The first gap of a non-separable three-dimensional optical lattice, without searching the zone

An atom in the infinite continuum has H = −(∂x² + 2∂y² + 2∂z²) + V, of period 2π in each coordinate, with

V = −1.5 C₁ − 2 C₂ − 2 C₃ − 0.4 C₄ + 0.3 C₅ − 0.3 C₆
C₁ = cos x
C₂ = cos y
C₃ = cos z
C₄ = cos x cos z
C₅ = cos x cos 2z
C₆ = cos 2y cos z

All quantities are dimensionless, and Eₙ(k) is the nth Bloch level. Bound Δ = min E₂(k) − max E₁(k).

Bounds are rounded outwards (lower ones down, upper ones up). Percentages and bounds on Δ come from the printed numbers.

First compare with separable potentials. For factors in [−1, 1], a product falls short of 1 by at most the sum of their shortfalls, and is at most the mean of their squares. Both bounds are exact at the origin:

−1 + cos x + cos z ≤ C₄ ≤ 1/2 + (1/4) cos 2x + (1/4) cos 2z
−1 + cos x + cos 2z ≤ C₅ ≤ 1/2 + (1/4) cos 2x + (1/4) cos 4z
−1 + cos 2y + cos z ≤ C₆ ≤ 1/2 + (1/4) cos 4y + (1/4) cos 2z
V ≥ V₋ = −0.65 − 1.2 cos x − 0.1 cos 2x − 2 cos y − 0.075 cos 4y − 2 cos z + 0.125 cos 2z
V ≤ V₊ = 0.85 − 1.9 cos x + 0.075 cos 2x − 2 cos y − 0.3 cos 2y − 2.7 cos z + 0.075 cos 4z

Their bands are sums of one-dimensional bands, whose edges are periodic or antiperiodic levels. Leaving out the constants:

axis | V₋: band 1 starts above | V₋: band 2 starts above | V₊: band 1 ends below
x | −0.529 | 0.648 | −0.966
y | −0.758 | 1.190 | −0.761
z | −0.736 | 1.156 | −1.178

So E₁ ≤ 0.85 − 0.966 − 0.761 − 1.178 = −2.055 and, exciting along x, E₂ ≥ −0.65 + 0.648 − 0.758 − 0.736 = −1.496. That proves Δ ≥ 0.559.

Next put walls at x, y, z = ±π. Every Bloch state is allowed by free (Neumann) walls, and every state within hard (Dirichlet) walls obeys any Bloch condition. So at all k, E₂ is at least the second free level N₂, and E₁ at most the first hard level D₁. The box's states separate by parity. Term by term V ≥ −(1.5×1 + 2×1 + 2×1 + 0.4×1 + 0.3×1 + 0.3×1) = −6.5, and subdividing the cell proves V ≥ v = −5.91.

The factor cosⁿ(x/2) vanishes on the walls, and has ⟨−∂x²⟩ = n²/(8n − 4) and ⟨cos hx⟩ = n!²/[(n − h)!(n + h)!]. The product with n = 3, 2 and 2 has kinetic energy 9/20 + 2/3 + 2/3, and ⟨C₁⟩ = 3/4, ⟨C₂⟩ = 2/3, ⟨C₃⟩ = 2/3, ⟨C₄⟩ = 1/2, ⟨C₅⟩ = 1/8 and ⟨C₆⟩ = 1/9. So D₁ ≤ −2.204, which with the bound from V₋ gives Δ ≥ 0.708.

N₂ is the least of the second all-even free level and the other parities' lowest ones.

In large bases of sines and cosines, Ritz's method and a Schur complement, with V ≥ −5.91 on the omitted functions, give:

walls | first function | its energy | lowest level | second level
free | 1 | 0 | [−2.398, −2.397] | [0.037, 0.038]
free | sin(z/2) | 1.5 | [−0.300, −0.299] | –
free | sin(y/2) | 1.5 | [−0.369, −0.368] | –
free | sin(x/2) | 1 | [−0.93167, −0.93166] | –
free | sin(y/2) sin(z/2) | 3 | [1.635, 1.636] | –
free | sin(x/2) sin(z/2) | 2.4 | [1.061, 1.062] | –
free | sin(x/2) sin(y/2) | 2.5 | [1.095, 1.096] | –
free | sin(x/2) sin(y/2) sin(z/2) | 3.9 | [2.986, 2.987] | –
hard | cos(x/2) cos(y/2) cos(z/2) | −1.6 | [−2.28305, −2.28304] | –

So N₂ ≥ −0.93167, from the sin(x/2) level, D₁ ≤ −2.28304, and Δ ≥ 1.35137. Conversely, E₂ ≤ −0.93166 at k = (1/2, 0, 0) and E₁ ≥ −2.28305 at (1/2, 1/2, 1/2), so Δ ≤ 1.35139. Reflected in the walls, a box's states are Bloch states, and here the walls lose nothing within the precision. Smaller bases, with at least one function for each level, fall short of that upper bound on Δ as follows.

kinetic energy up to | free functions | N₂ ≥ | D₁ ≤ | Δ ≥ | relative shortfall | time
1 | 9 | −4.68 | −1.59 | −3.09 | 329% | 41 ms
2.5 | 19 | −3.59 | −1.59 | −2.00 | 248% | 0.1 s
5 | 45 | −1.48 | −1.83 | 0.35 | 74% | 43 ms
10 | 102 | −0.972 | −2.271 | 1.299 | 3.9% | 40 ms
20 | 251 | −0.93185 | −2.28292 | 1.35107 | 0.024% | 52 ms
40 | 652 | −0.93167 | −2.28304 | 1.35137 | 0.0015% | 0.1 s

Moving one pair of walls to 0 and 2π gives N₂ ≥ −2.389 and D₁ ≤ −0.816 for x; N₂ ≥ −2.34 and D₁ ≤ −0.305 for y; N₂ ≥ −2.349 and D₁ ≤ −0.225 for z. Each of these fails to separate the bands.